Grand potential of free fermions on the dice lattice at T = 1

The infinite dice lattice has sites A, B and C in each cell (r₁,r₂). The bonds are A–B, A–B(−1,0), A–B(0,−1), B–C, B–C(−1,0), B–C(0,−1) and their translates, where a bare letter means cell 0. Spinless fermions hop with the one-particle matrix h, whose elements are −1 on every bond, at zero chemical potential. With Boltzmann's constant 1, bound W = −T ln 2 − Ω, where Ω is the grand potential per site.

Bounds are rounded outwards (lower ones down, upper ones up), and the gaps between them come from the printed numbers.

Over h's eigenvalues ε, Ω = ⟨ε⟩/2 − T⟨ln 2cosh(ε/2T)⟩. So W is the mean of g(x) = ln cosh((1/2)√x) over the spectrum of x = h². As a sum of T ln(1 + x/ν²) over Matsubara frequencies ν, g has derivatives of alternating sign. The absolute entries of h map the site weights (2, 3, 2) to (9, 12, 9), at most 9/2 times as much, so x ≤ 81/4.

Summing the squares in a row of hᵏ gives the diagonal of h²ᵏ.
At A and C, h²: 3×1² = 3; h⁴: 3² + 3×2² + 9×1² = 30; h⁶: 3×10² + 3×4² + 6×2² = 372; h⁸: 30² + 3×24² + 6×16² + 3×14² + 6×6² + 6×4² + 12×2² = 5112.
At B, h²: 6×1² = 6; h⁴: 6² + 6×2² = 60; h⁶: 6×10² + 6×4² + 12×2² = 744; h⁸: 60² + 6×32² + 6×8² + 6×4² = 10224.

For k = 0, 1, …, the moments mₖ = ⟨xᵏ⟩ begin 1, 4, 40, 496, 6816, 99264, 1500544, 23281920. The means of (81/4 − x)xᵏ begin 65/4, 41, 314, 3228, 38760, 509552.

A Gauss, Radau or Lobatto rule replaces the spectrum by a few weighted nodes with the same moments up to order K, fixing none, one or both ends of x's range as nodes. The others are the roots of a polynomial that is orthogonal under the weight which vanishes at those ends. The rule integrates a Hermite interpolant of g, whose remainder has one sign, so rules with a node at 0 give lower bounds and the others upper bounds.
K = 1: Lobatto gives (65/81) g(0) + (16/81) g(81/4), so W ≥ 0.309.
   Gauss gives g(4), so W ≤ 0.434.
K = 2: Radau gives (3/5) g(0) + (2/5) g(10), so W ≥ 0.371.
   Radau gives 0.9167 g(164/65) + (384/4609) g(81/4) ≈ 0.263 + 0.131, so W ≤ 0.394.
K = 3: Lobatto gives 0.5381 g(0) + 0.4252 g(314/41) + 0.03673 g(81/4) ≈ 0 + 0.3195 + 0.0576, so W ≥ 0.3771.
   Gauss, from the roots of x² − 14x + 16, gives 0.7611 g(7 − √33) + 0.2389 g(7 + √33) ≈ 0.1137 + 0.2675, so W ≤ 0.3812.
K = 4: Radau, from the roots of 3x² − 58x + 208, gives (6/13) g(0) + 0.391945 g((29 − √217)/3) + 0.146517 g((29 + √217)/3) ≈ 0 + 0.197662 + 0.181326, so W ≥ 0.37898.
   Radau, from the roots of 6843x² − 79162x + 67504, gives 0.702796 g(0.927018) + 0.277861 g(10.6413) + 0.019343 g(81/4) ≈ 0.078474 + 0.271052 + 0.030328, so W ≤ 0.37986.
K = 5: Lobatto, from the roots of 4219x² − 71946x + 218832, gives 0.4358 g(0) + 0.37805 g(3.9622) + 0.177142 g(13.0906) + 0.009045 g(81/4) ≈ 0 + 0.16263 + 0.20236 + 0.01418, so W ≥ 0.37917.
   Gauss, from the roots of 3x³ − 69x² + 362x − 176, gives 0.607053 g(0.540579) + 0.284817 g(7.03676) + 0.108130 g(15.4227) ≈ 0.04013 + 0.19974 + 0.13948, so W ≤ 0.37935.
K = 6: Radau, from the roots of 22x³ − 633x² + 5110x − 10096, gives (254/631) g(0) + 0.337433 g(2.93232) + 0.184062 g(9.69046) + 0.075969 g(16.150) ≈ 0 + 0.110993 + 0.166914 + 0.101344, so W ≥ 0.379251.
   Radau, from the roots of 241375x³ − 4972251x² + 22423534x − 8445328, gives 0.567912 g(0.413842) + 0.29129842 g(5.9309862) + 0.135727 g(14.2549) + 0.00506246 g(81/4) ≈ 0.0288852 + 0.1772481 + 0.1652206 + 0.0079374, so W ≤ 0.379292.

Gaps are relative to the last row's midpoint, W ≈ 0.379.
K | W ≥ | W ≤ | gap/W
6 | 0.379251 | 0.379292 | 0.011%
7 | 0.3792591 | 0.3792670 | 0.0021%
8 | 0.3792624 | 0.3792643 | 0.00050%
9 | 0.37926275 | 0.37926314 | 0.00010%
These rules and 20 exact moments took 0.08 s. The high-temperature series begins 1/2 − 5/24 + 31/180 − 1207/6720 ≈ 0.2843. At K = 8, knowing only x ≤ 81/2 gives W ≤ 0.3792655, and having no ceiling W ≤ 0.3792670, which multiply the gap by 1.6 and 2.4.

Now reverse the hopping's sign on the bonds A–B and A–B(−1,0) and their translates.
At A and C, h²: 3×1² = 3; h⁴: 3² + 2² + 9×1² = 22; h⁶: 2×8² + 6² + 4×2² = 180.
At B, h²: 6×1² = 6; h⁴: 6² + 2×2² = 44; h⁶: 4×8² + 2×6² + 8×2² = 360.
The moments become 1, 4, 88/3, 240, 2080, 18624, …, first differing at m₂. With the same K for both models, it takes K = 2 to prove that this lowers Ω, by W ≥ 0.395 against the old bound, W ≤ 0.394.